Building a superpotential for a Coulomb-plus-two-thirds-power potential for bottomonium, one function at a time

In the continuum in three dimensions, H = −0.2∇² + V(r), in GeV and GeV⁻¹, for two quarks of mass 5, with V(r) = −0.4/r + 0.4r^(2/3). Bound the lowest level E with ℓ = 2 and with ℓ = 4 by factorizing H. Errors are relative to the kinetic energy.

Bounds are rounded outwards (lower ones down, upper ones up). Errors come from the printed numbers, unless stated otherwise.

For ℓ = 2 and any φ(r), let A = d/dr − 3/r + φ. On reduced radial functions H = 0.2A†A + L, where L = V + 0.2(φ′ + 6φ/r − φ²), so E ≥ inf L (Barta), as A†A ≥ 0. If the solution of Au = 0 has a finite norm and energy, it gives the upper bound ⟨L⟩. Maximizing inf L is a convex problem. Of 28 candidate terms, each step adds the one that does best and can be rounded and proved in interval arithmetic, with near ties going to the shorter formula. A few of the others, picked by rank, are compared with it, using unrounded and uncertified optima. The tables give each step's bounds, L at a few radii, and the time to round and prove the lower bound. Errors are measured from the middle of the node count's interval.

1. Alone, a constant leaves an error of 16%. Using 1/(10 + r) instead would make it 1.4 times as large, and using e^(−0.1r) instead would make it 1.5 times as large. With φ = 1.3, L = 1.16/r − 0.338 + 0.4r^(2/3) ≥ 0.862, tightest at r ≈ 2.4. Here u = r³ exp(−1.3r).
2. Adding e^(−0.2r) removes 99% of the error. That gain would be 99% as large with r e^(−0.1r), 98% with r/(100 + r²) and under 1% with 1/r. With φ = 2.53 − 2.0802e^(−0.2r), L = 2.636/r − 1.28018 + 0.4r^(2/3) − 2.49624e^(−0.2r)/r + 2.1883704e^(−0.2r) − 0.865446408e^(−0.4r) ≥ 0.91413, tightest at r ≈ 1.8 and 3.3. Here u = r³ exp(−2.53r − 10.401e^(−0.2r)).
3. Adding r e^(−0.25r²) removes 77% of the error. That gain would be 53% as large with e^(−2r), 28% with 1/(0.5 + r) and under 1% with 1/r. With φ = 2.574 − 2.1736e^(−0.2r) + 0.02242r e^(−0.25r²), φ′ = 0.43472e^(−0.2r) + 0.01121(2 − r²)e^(−0.25r²) and L ≥ 0.91462, tightest at r ≈ 1.3 and 2.8.

A validated node count gives 0.914764837 < E < 0.914764838, with a kinetic energy near 0.335.
step | lower | error | upper | error | L(0.9) | L(1.8) | L(2.5) | L(3.4) | L(5) | time
1 | 0.862 | 16% | 0.927 | 3.7% | 1.324 | 0.898 | 0.863 | 0.908 | 1.064 | 7 ms
2 | 0.91413 | 0.19% | 0.9147710 | 0.0018% | 0.9290 | 0.91413 | 0.91434 | 0.91414 | 0.92090 | 30 ms
3 | 0.91462 | 0.043% | 0.91476576 | 0.00028% | 0.91637 | 0.91475 | 0.91463 | 0.91462 | 0.91756 | 0.1 s

Refitting without one term multiplies the final unrounded error by 260 (a constant), 95 (e^(−0.2r)) and 4.4 (r e^(−0.25r²)). At step 3 the dual optimum (uncertified), the lowest-energy distribution that these terms can't rule out, puts probabilities 0.20, 0.63 and 0.17 at r ≈ 1.31, 2.82 and 3.31. Its ⟨r⟩ ≈ 2.60 and ⟨V⟩ ≈ 0.579 compare with the true 2.61 and 0.579.

For ℓ = 4, L = V + 0.2(φ′ + 10φ/r − φ²).

1. Alone, a constant leaves an error of 11%. Using 1/(10 + r) instead would make it 1.5 times as large, and using e^(−0.1r) instead would make it 1.7 times as large. With φ = 1.4, L = 2.4/r − 0.392 + 0.4r^(2/3) ≥ 1.213, tightest at r ≈ 3.7. Here u = r⁵ exp(−1.4r).
2. Adding 1/(10 + r) removes 99.5% of the error. That gain would be 98% as large with r/√(100 + r²). With φ = 4.145 − 38.374/(10 + r), L = 7.89/r − 3.436205 + 0.4r^(2/3) − 76.748/(r(10 + r)) + 63.624092/(10 + r) − 286.8379752/(10 + r)² ≥ 1.25478, tightest at r ≈ 2.7 and 4.6. Here u = r⁵ (10 + r)^(38.374) exp(−4.145r).
3. Adding r/(4 + r²) removes 33% of the error. That gain would be 93% as large with r e^(−0.01r²). With φ = 4.19 − 39.59/(10 + r) + 0.2073r/(4 + r²), L = 7.98/r − 3.51122 + 0.4r^(2/3) − 79.18/(r(10 + r)) + 66.35284/(10 + r) + 0.45606/(4 + r²) − 0.3474348r/(4 + r²) − 305.55562/(10 + r)² + 3.2828028r/((10 + r)(4 + r²)) − 0.091514658r²/(4 + r²)² ≥ 1.25485, tightest at r ≈ 2.3 and 4.4.

A validated node count gives 1.254989920 < E < 1.254989921, with a kinetic energy near 0.382.
step | lower | error | upper | error | L(2) | L(2.9) | L(3.8) | L(4.9) | L(7) | time
1 | 1.213 | 11% | 1.266 | 2.9% | 1.443 | 1.249 | 1.214 | 1.252 | 1.415 | 5 ms
2 | 1.25478 | 0.055% | 1.25499091 | 0.00026% | 1.25600 | 1.25481 | 1.25488 | 1.25483 | 1.25979 | 40 ms
3 | 1.25485 | 0.037% | 1.25499074 | 0.00021% | 1.25488 | 1.25490 | 1.25489 | 1.25494 | 1.25957 | 60 ms

At step 3 the dual optimum (uncertified), the lowest-energy distribution that these terms can't rule out, puts probabilities 0.0005, 0.2138 and 0.7857 at r ≈ 1.10, 2.35 and 4.30. Its ⟨r⟩ ≈ 3.88 and ⟨V⟩ ≈ 0.873 compare with the true 3.89 and 0.873.

These factorizations alone put the excitation energy between 0.34008 and 0.34038.